Freezing one spin at a time: a lower bound for a C₁₂H₈ hydrocarbon with two squares and one pentagon in the Hubbard model

The molecule is C₁₂H₈, with the SMILES C=C1C(=C)C2=C1C(=C)C1=C2C=C1. Its 12 carbons, numbered in that order, have one π orbital each, and the 14 bonds are 1–2–3–4, 5–6–7–8, 9–10–11–12, 2–6, 3–5, 5–10, 7–9 and 9–12. The Hamiltonian is H = −t Σ hᵢⱼ + U Σ nᵢ↑nᵢ↓, where hᵢⱼ = Σσ (c†ᵢσ cⱼσ + h.c.) hops along a bond. Here t = 1 and U = 2, so energies are in units of t.

We bound E₀, the lowest energy of this finite lattice model with 12 π electrons, from below using only 12×12 matrices.

Bounds are rounded outwards (lower ones down, upper ones up), unless marked “about”. Gaps and percentages come from the printed numbers.

The Hückel levels are −2.646, −1.979, −1.393, −0.830, −0.638, 0 (twice), 0.575, 0.850, 1.324, 2.277 and 2.460, so 12 free electrons leave an open shell, with two in the two orbitals at 0. Minimizing the one-body part and the interaction separately gives about −14.97. From above, the best determinant found, with Sᶻ = 1, gives −9.458 and a Lanczos vector of spin 1 over 853,776 determinants gives E₀ ≤ −10.163, a correlation energy of 0.705.

Every multiplet has a state with six electrons of each spin. Write H = H↑ + H↓, where H↑ has the up spins' one-body terms and half of the interaction. The down electrons don't move in H↑ (a Falicov–Kimball model), so its minimum is found by freezing them on six atoms, raising those by 1, and filling the lowest six levels. H↓ has the same minimum. There are 924 patterns, and all were bounded in interval arithmetic in 0.08 s. These are the lowest eight and the highest two. A bond is cut if just one of its ends holds a frozen electron.

frozen on | equivalent patterns | bonds cut | moving electrons there | energy ≥
{2, 4, 5, 8, 9, 11} | 1 | 13 | 1.62 | −5.4271
{1, 3, 6, 8, 10, 12} | 1 | 13 | 1.60 | −5.4080
{1, 3, 6, 7, 10, 12} | 1 | 13 | 1.63 | −5.4054
{2, 4, 5, 7, 9, 11} | 1 | 13 | 1.61 | −5.3853
{2, 3, 5, 8, 9, 11} | 1 | 11 | 1.70 | −5.3786
{1, 4, 6, 7, 10, 12} | 1 | 11 | 1.72 | −5.3480
{1, 3, 6, 8, 9, 11} | 1 | 13 | 1.58 | −5.3372
{2, 3, 6, 8, 9, 11} | 1 | 11 | 1.70 | −5.3335
{1, 2, 5, 8, 9, 10} | 1 | 8 | 2.30 | −4.8114
{1, 2, 7, 8, 9, 10} | 1 | 6 | 2.23 | −4.8039

With {2, 4, 5, 8, 9, 11} frozen, the filled levels are −2.248, −1.529, −1.104, −0.474, −0.232 and 0.160, and the next is 1.000. No pattern cuts more than its 13 bonds. Before rounding, the filled levels add up to the table's first energy, so E₀ ≥ 2×(−5.4271) = −10.8542. That closes 86% of the distance from −14.97 to the upper bound and leaves 98% of the correlation energy.

Nothing yet makes the frozen and the moving electrons share one density, as the two spins do at Sᶻ = 0 in any multiplet. Adding Σ wᵢ(nᵢ↑ − nᵢ↓) to H↑ and subtracting it from H↓ leaves H unchanged, and keeps the halves mirror images. A moving electron now pays wᵢ and a frozen one −wᵢ. The table gives densities per spin and atom for the pattern above, each rounded on its own, and tuned values of w, with w₁ = 0.

atom | frozen | moving | trial state | w
1 | 0 | 0.80 | 0.50 | 0
2 | 1 | 0.32 | 0.50 | 0
3 | 0 | 0.69 | 0.50 | 0.03
4 | 1 | 0.25 | 0.50 | 0.04
5 | 1 | 0.32 | 0.50 | 0.08
6 | 0 | 0.74 | 0.51 | 0.03
7 | 0 | 0.65 | 0.50 | −0.02
8 | 1 | 0.23 | 0.50 | −0.04
9 | 1 | 0.28 | 0.50 | 0.07
10 | 0 | 0.74 | 0.51 | 0.02
11 | 1 | 0.22 | 0.49 | −0.09
12 | 0 | 0.77 | 0.49 | 0

lowest patterns now | bonds cut | filled levels' sum ≥ | Σw over the pattern | energy ≥
{2, 4, 5, 8, 9, 11} | 13 | −5.3580 | 0.06 | −5.4180
{2, 4, 5, 7, 9, 11} | 13 | −5.3342 | 0.08 | −5.4142
{1, 3, 6, 7, 10, 12} | 13 | −5.3513 | 0.06 | −5.4113
{2, 4, 5, 7, 10, 12} | 13 | −5.2876 | 0.12 | −5.4076
{1, 4, 5, 7, 10, 12} | 11 | −5.2686 | 0.12 | −5.3886
{1, 3, 6, 8, 10, 12} | 13 | −5.3403 | 0.04 | −5.3803

So E₀ ≥ 2×(−5.4180) = −10.8360, and the gap shrinks by 3%, to 95% of the correlation energy. For other U and electron numbers N the same steps give:

U | N | a lowest pattern at w = 0 | bonds cut | E₀ ≥ | with tuned w | E₀ ≤ (determinant)
−4 | 12 | {1, 3, 6, 7, 10, 12} | 13 | −32.264 | −32.239 | −29.877
0.5 | 12 | {2, 4, 5, 8, 9, 11} | 13 | −13.760 | −13.759 | −13.554
4 | 12 | {2, 4, 5, 8, 9, 11} | 13 | −8.264 | −8.240 | −5.857
8 | 12 | {1, 3, 6, 8, 10, 12} | 13 | −5.407 | −5.400 | −3.162
16 | 12 | {1, 3, 6, 8, 10, 12} | 13 | −3.066 | −3.065 | −1.613
2 | 10 | {1, 6, 8, 9, 11} | 10 | −12.264 | −11.691 | −10.691
2 | 14 | {2, 3, 4, 5, 7, 10, 12} | 10 | −8.290 | −7.731 | −6.722